Bounds on ground-state correlations in the Hubbard model on the dimerized chain at n = 1

Spin-½ electrons move on an infinite one-dimensional lattice with sites A and B in each cell. Each cell's bonds, with the far end's cell offset in brackets, are of two types:
  α (strong): A–B, with t = 1
  β (weak): B–A(1), with t = 0.8
Each site has two bonds.

  H = −Σ_bonds t T_ij + Σ_sites (U/2) q_i²,

with T_ij = Σ_σ (c†_iσ c_jσ + h.c.) and q_i = n_i − 1. Here U = 5. There is n = 1 electron per site, and e is the ground-state energy per site. What can be proved about ⟨q(A0)²⟩ and ⟨T(A0,B0)⟩ and about other local means, in any ground state averaged over the translations and point symmetries of H? Sites are named by position, so B1 is site B of cell 1.

Bounds and proved ranges are rounded outwards (lower ends down, upper ends up), and a tiny safety margin can shift even round values. Percentages and ratios come from the printed numbers.

Averaging also over spin rotations and the particle–hole symmetry changes none of the means bounded here. The state's expectation values (moments) have the given density, and obey four more kinds of constraint. Minimizing and maximizing a mean over all symmetric moments that do so is a semidefinite program, whose dual certifies the range.

Positivity: ⟨O†O⟩ ≥ 0 for every O on one bond, and for all linear combinations of the following. Operators are taken from windows: those of radius 0 to 7, counted in bonds, around the sites B0 A1 hold 2, 4, 6, 8, 10, 12, 14 and 16 sites. The largest supplies c_i; b_i. That of radius 5 supplies S_i; {n_i, n_i²}; c_i c_i; c†_i c_j; c_i c_j; q_i c_j; S_i c_j; c†_i c_j c_j; S_i S_j. Here a pair i, j is a bond; b_iσ = (2n_i,−σ − 1)c_iσ; S is the spin. Adjoints and all spin components are included. Positivity is also imposed for all O on the sites A0 B0 A1 B1. These involve 849 moments and give e ≥ −0.43775.

Energy: a ground state lies below every trial state. Uncorrelated sites, filled at random so as to minimize just the on-site terms, have energy 0. A Hartree–Fock state (local spins up to 0.44, hardly any net spin) gives e ≤ −0.31779. Matrix-product states of bond dimension 16 and 40 give e ≤ −0.42741 and −0.42750. So the moments' energy is held below −0.42750.

Stationarity: ⟨[H, O]⟩ = 0 for every number-conserving O. A search among O of low degree gave 29 independent equations with no new moments, raising the bound to −0.43667. Examples follow. We write P_ij = c†_i↑ c†_i↓ c_j↓ c_j↑ + h.c., X_ij = Σ_σ (c†_iσ c_jσ + h.c.)(n_i,−σ − ½), Y_ij = Σ_σ (c†_iσ c_jσ + h.c.)(n_i,−σ − n_j,−σ)², S_ij = ½ c†_i σ c_j + h.c. (σ being the Pauli matrices) and R_kij = c†_k↑ c†_k↓ (c_i↓ c_j↑ + c_j↓ c_i↑) + h.c.
O = Σ_σ (n_i,−σ − ½) c†_iσ c_jσ − h.c., with i = B0, j = A0, gives after merging equivalent terms
  −1 + 2⟨q(A0)²⟩ − ⟨q(A0) q(B0)⟩ + 4⟨S(A0)·S(B0)⟩ + 2⟨P(A0,B0)⟩ + 2.5⟨Y(A0,B0)⟩ + 0.8⟨X(A0,A1)⟩ − 0.4⟨q(B0) T(A0,A1)⟩ + 1.6⟨S(B0)·S(A0,A1)⟩ + 0.8⟨R(B0,A0,A1)⟩ = 0.
From the best trial state's unrounded means these terms are about −1.00, 0.27, 0.10, −2.31, 0.20, 2.79, 0.002, 0.04, −0.18 and 0.09, which cancel to two decimals. Without stationarity, the moments found at the lowest and highest ⟨q(A0)²⟩ make it −0.57 and 0.55.
O = Σ_σ (n_i,−σ − ½) c†_iσ c_jσ − h.c., with i = A1, j = B0, gives after merging equivalent terms
  −0.8 + 1.6⟨q(A0)²⟩ + ⟨X(A1,A0)⟩ − 0.8⟨q(B0) q(A1)⟩ + 3.2⟨S(B0)·S(A1)⟩ + 1.6⟨P(B0,A1)⟩ + 2.5⟨Y(B0,A1)⟩ − 0.5⟨q(A1) T(B0,B1)⟩ + 2⟨S(A1)·S(B0,B1)⟩ + ⟨R(A1,B0,B1)⟩ = 0.
From the best trial state's unrounded means these terms are about −0.8000, 0.2165, 0.0672, 0.0209, −0.4079, 0.0419, 0.9231, 0.0546, −0.2254 and 0.1091, which cancel to four decimals. Without stationarity, the moments found at the lowest and highest ⟨q(A0)²⟩ make it −0.25 and 0.22.

Stability: the state is a ground state of H − μN for some chemical potential μ, so ⟨O†[H − μN, O]⟩ ≥ 0. This is imposed for linear combinations of one-site operators from the window of radius 5. Particle–hole symmetry allows μ = 0, so they may add or remove particles. For Hermitian O it is the sum rule ⟨[O, [H, O]]⟩ ≥ 0:
  O = q(A1) gives ⟨T(A1,B1)⟩ + 0.8⟨T(B0,A1)⟩ ≥ 0.

The table has the proved ranges as constraints are added, and then as some are weakened again.
constraints | ⟨q(A0)²⟩ | ⟨T(A0,B0)⟩ | seconds
single bonds and energy | 0.0174 to 0.5460 | 0.386 to 2.000 | <0.1
positivity and energy | 0.1018 to 0.1798 | 0.895 to 1.332 | 5
+ stationarity | 0.1284 to 0.1527 | 0.950 to 1.218 | 5
+ stability | 0.1284 to 0.1527 | 0.950 to 1.218 | 5
all four, with the mean-field ceiling −0.31779 | 0.0873 to 0.2254 | 0.340 to 1.250 | 5
no energy ceiling | 0.0000 to 0.2331 | −0.001 to 1.250 | 4
no energy ceiling and no stability | 0.0000 to 1.0000 | −1.259 to 1.259 | 3
For ⟨q(A0)²⟩, stationarity narrows the range by 69%. With no ceiling it is 9.6 times as wide, and there stability cuts 77% of the range. For ⟨T(A0,B0)⟩, stationarity narrows the range by 39%. With no ceiling it is 4.7 times as wide, and there stability cuts 50% of the range.

With all constraints, the proved ranges are these, beside uncertified values.
mean | bonds apart | proved range | best trial state | mean field
⟨q(A0)²⟩ | 0 | 0.1284 to 0.1527 | 0.1353 | 0.1189
⟨T(A0,B0)⟩ | 1 | 0.950 to 1.218 | 1.168 | 0.759
⟨T(B0,A1)⟩ | 1 | 0.389 to 0.741 | 0.455 | 0.589
⟨T(A0,B1)⟩ | 3 | −0.287 to −0.080 | −0.182 | −0.047
⟨S(A0)·S(B0)⟩ | 1 | −0.614 to −0.405 | −0.578 | −0.245
⟨S(B0)·S(A1)⟩ | 1 | −0.331 to −0.070 | −0.127 | −0.223
⟨S(A0)·S(A1)⟩ | 2 | 0.033 to 0.172 | 0.090 | 0.191
⟨S(B0)·S(A2)⟩ | 3 | −0.220 to 0.113 | −0.026 | −0.191
⟨q(A0) q(B0)⟩ | 1 | −0.107 to −0.076 | −0.099 | −0.072
⟨q(B0) q(A1)⟩ | 1 | −0.050 to −0.019 | −0.026 | −0.043
⟨q(A0) q(A1)⟩ | 2 | −0.016 to 0.005 | −0.004 | −0.002
⟨q(A0) q(B1)⟩ | 3 | −0.023 to 0.022 | −0.002 | −0.0003
⟨q(B0) q(A2)⟩ | 3 | −0.027 to 0.028 | −0.0004 | −0.0002
⟨P(A0,B0)⟩ | 1 | 0.077 to 0.106 | 0.099 | 0.072
⟨P(B0,A1)⟩ | 1 | 0.019 to 0.049 | 0.026 | 0.043
⟨P(A0,A1)⟩ | 2 | −0.015 to 0.004 | −0.004 | −0.002

The sign of the spin correlation is antiferromagnetic for ⟨S(A0)·S(B0)⟩ and ⟨S(B0)·S(A1)⟩, and ferromagnetic for ⟨S(A0)·S(A1)⟩, and left open for ⟨S(B0)·S(A2)⟩. The ranges prove, for instance, ⟨T(A0,B0)⟩ > ⟨T(B0,A1)⟩, ⟨S(B0)·S(A1)⟩ > ⟨S(A0)·S(B0)⟩, ⟨q(B0) q(A1)⟩ > ⟨q(A0) q(B0)⟩ and ⟨P(A0,B0)⟩ > ⟨P(B0,A1)⟩. They exclude the mean-field value of 7 of these means. The energy itself is known to 2.1% of the 0.42750 gained over the uncorrelated sites: −0.43667 ≤ e ≤ −0.42750.